Delsarte–Yudin bounds for 100 axes on ℝP³ with the long-range repulsion −r

N = 100 undirected axes in ℝ⁴ act as classical particles. Two at an angle θ have the distance r = sin θ. (As unit quaternions they are orientations of a rigid body, and θ is half the rotation angle.) The energy E sums −r over all 4950 pairs, and E₀ is its minimum.

Bounds are rounded outwards (lower ones down, upper ones up). Gaps come from the printed bounds.

With t = cos²θ, a pair has f(t) = −(1 − t)^(1/2). The zonal polynomials of ℝP³ are P₁ = (4t − 1)/3, P₂ = (16t² − 12t + 1)/5, P₃ = (64t³ − 80t² + 24t − 1)/7, P₄ = (256t⁴ − 448t³ + 240t² − 40t + 1)/9, P₅ = (1024t⁵ − 2304t⁴ + 1792t³ − 560t² + 60t − 1)/11, P₆ = (4096t⁶ − 11264t⁵ + 11520t⁴ − 5376t³ + 1120t² − 84t + 1)/13, … By the addition theorem, each structure factor S_k = 1 + (1/50) Σ_pairs P_k(t) is a sum of squares. For h = Σ c_k P_k,
E = 5000 c₀ − 50 h(1) + Σ_pairs (f − h) + 50 Σ_(k≥1) c_k S_k,
so E₀ ≥ 5000 c₀ − 50 h(1) if h ≤ f and c₁, c₂, … ≥ 0.

Where should h touch f? The uniform moments are ⟨t^j⟩ = 1/4, 1/8, 5/64, 7/128, 21/512, 33/1024, 429/16384, … If S₁ to S_m vanished, a particle's 99 partners would have Σ t^j = 100⟨t^j⟩ − 1 = 24, 23/2, 109/16, 143/32, 397/128, 569/256, 6629/4096, … up to j = m. Rule m, the Gauss or Radau quadrature for these sums, puts w partners at each root t of a polynomial. As f's derivatives are nonnegative, its Hermite interpolant there is an h ≤ f. Each has c_k ≥ 0, and proves E₀ ≥ 50 Σ w f. The last column is the rule's own 1 + Σ w P_(m+1)(t), which no real configuration can make negative. All entries are calculated from the unrounded t and w.
m | polynomial | t (w) | f(t) | lower bound | S_(m+1)
1 | 33t − 8 | 8/33 (99) | −0.8704 | −4308.5 | −18
2 | t(48t − 23) | 0 (48.91), 0.479 (50.09) | −1.000, −0.7217 | −4253.1 | −12
3 | 72t² − 51t + 4 | 0.090 (70.42), 0.619 (28.58) | −0.9540, −0.6176 | −4241.85 | −8.0
4 | t(320t² − 296t + 51) | 0 (31.86), 0.229 (48.67), 0.696 (18.47) | −1.000, −0.8781, −0.5513 | −4238.961 | −5.0
5 | 1040t³ − 1160t² + 306t − 11 | 0.043 (50.61), 0.339 (34.59), 0.734 (13.81) | −0.9785, −0.8133, −0.5155 | −4238.237 | −1.9
6 | t(176t³ − 216t² + 70t − 5) | 0 (20), 0.100 (38.15), 0.384 (28.28), 0.744 (12.57) | −1.000, −0.9489, −0.7850, −0.5059 | −4238.1378 | 3.0
At m = 7, 1024t⁴ − 784t³ − 120t² + 110t − 5 has a root outside (0, 1). Rule 6 has S₈ = 5.1, S₉ = −4.8, S₁₀ = 2.7, S₁₁ = 0.42, S₁₂ = 1.4.

For an explicit h of degree 5, round the nodes to 0.05, 0.05, 0.35, 0.35, 0.75, 0.75 (doubled where h is tangent). Calculated unrounded and shown to 6 decimals, f's divided differences are
order 0: −0.974679, −0.974679, −0.806226, −0.806226, −0.5, −0.5
order 1: 0.512989, 0.561512, 0.620174, 0.765564, 1
order 2: 0.161743, 0.195538, 0.363477, 0.586089
order 3: 0.112649, 0.239912, 0.55653
order 4: 0.181804, 0.452311
order 5: 0.386438
h = −0.974679 + 0.512989(t − 0.05) + 0.161743(t − 0.05)² + 0.112649(t − 0.05)²(t − 0.35) + 0.181804(t − 0.05)²(t − 0.35)² + 0.386438(t − 0.05)²(t − 0.35)²(t − 0.75)
= −1.000056 + 0.50267t + 0.084576t² + 0.274424t³ − 0.417175t⁴ + 0.386438t⁵
= −0.849342 + 0.505357 P₁ + 0.112186 P₂ + 0.042624 P₃ + 0.015902 P₄ + 0.004151 P₅.
Here f − h = (t − 0.05)²(t − 0.35)²(t − 0.75)² f⁽⁶⁾(ξ)/720 ≥ 0, h(1) = −0.169122 and E₀ ≥ −4238.26.

Rule 6 violates S₉ ≥ 0. Linear programs go further, with h ≤ f proved in interval arithmetic.
degree | k > 6 held at S_k ≈ 0 | nearest shells t (w) with w ≥ 0.01, uncertified | lower bound | next S_k ≤ −0.002 (k ≤ 22) | seconds
9 | 9 | 0.15 (26.46), 0.4 (25.26), 0.746 (12.33) | −4238.1281 | S₁₀ = −2.9 | 0.06
10 | 9, 10 | 0.236 (19.48), 0.425 (19.68), 0.747 (12.07) | −4238.1207 | S₁₁ = −0.97 | 0.06
11 | 9, 10, 11 | 0.273 (18.94), 0.439 (16.53), 0.748 (11.97) | −4238.1188 | S₁₄ = −1.3 | 0.07
14 | 9, 10, 11, 14 | 0.28 (18.57), 0.441 (16.04), 0.748 (11.97) | −4238.1186 | S₁₇ = −1.4 | 0.07
22 | 9, 10, 11, 14, 17, 20 | 0.282 (18.26), 0.442 (15.88), 0.748 (11.96) | −4238.1186 | – | 0.1

The best of 1000 numerical descents has, numerically, 100 inequivalent sites, with t from 0 to 0.807. Its verified energy gives −4238.1186 ≤ E₀ ≤ −4238.0792. Random positions average −4201.69, so the correlation energy (the amount that the upper bound saves) is 36.39. Relative to the correlation energy, the gap is 194% at degree 1, 41% at 2, 10% at 3, 2.4% at 4, 0.43% at 5, 0.16% at 6, 0.13% at 9, 0.11% at 10, 0.11% at 11, 0.11% at 14 and 0.11% at 22.

Of the remaining gap of 0.0394, Σ (f − h) supplies 40.2% (all shares are uncertified, and from unrounded values). Here the trial's pairs are assigned to the relaxed optimum's nearest shell in t:
r | partners, relaxed | partners, trial | share of gap
0.502 | 12.0 | 12.64 | 38.1%
0.747 | 15.9 | 16.08 | 1.9%
0.847 | 18.3 | 17.76 | 0.2%
0.940 | 13.9 | 10.46 | under 0.1%
0.973 | 20.5 | 23.34 | under 0.1%
0.996 | 17.9 | 12.04 | under 0.1%
1.000 | 0.59 | 6.68 | under 0.1%
The S_k supply 59.8%, with 12.6% from those that the next table leaves out. Forbidding P_k at degree 22 adds the last column to the relative gap. A 0 means zero within the solvers' tolerance.
k | c_k | relaxed S_k | trial S_k | share of gap | loss
1 | 0.506 | 0 | 1.0×10⁻⁷ | under 0.1% | 1500%
2 | 0.114 | 0 | 6.0×10⁻⁶ | 0.1% | 158%
4 | 0.0183 | 0 | 0.0025 | 5.9% | 8.9%
5 | 0.00638 | 0 | 0.011 | 8.9% | 2.1%
6 | 0.00141 | 0 | 0.16 | 28.0% | 0.17%
7 | 0 | 4.0 | 4.0 | 0% | 0
8 | 0 | 1.7 | 1.1 | 0% | 0
9 | 0.000178 | 0 | 0.19 | 4.3% | 0.048%

No slack term can exceed the gap, so a ground state has every r ≥ 0.17 (by interval bounds on the last f − h; the trial's least is 0.440) and S₁ ≤ 0.0394/(50c₁) ≤ 0.0016.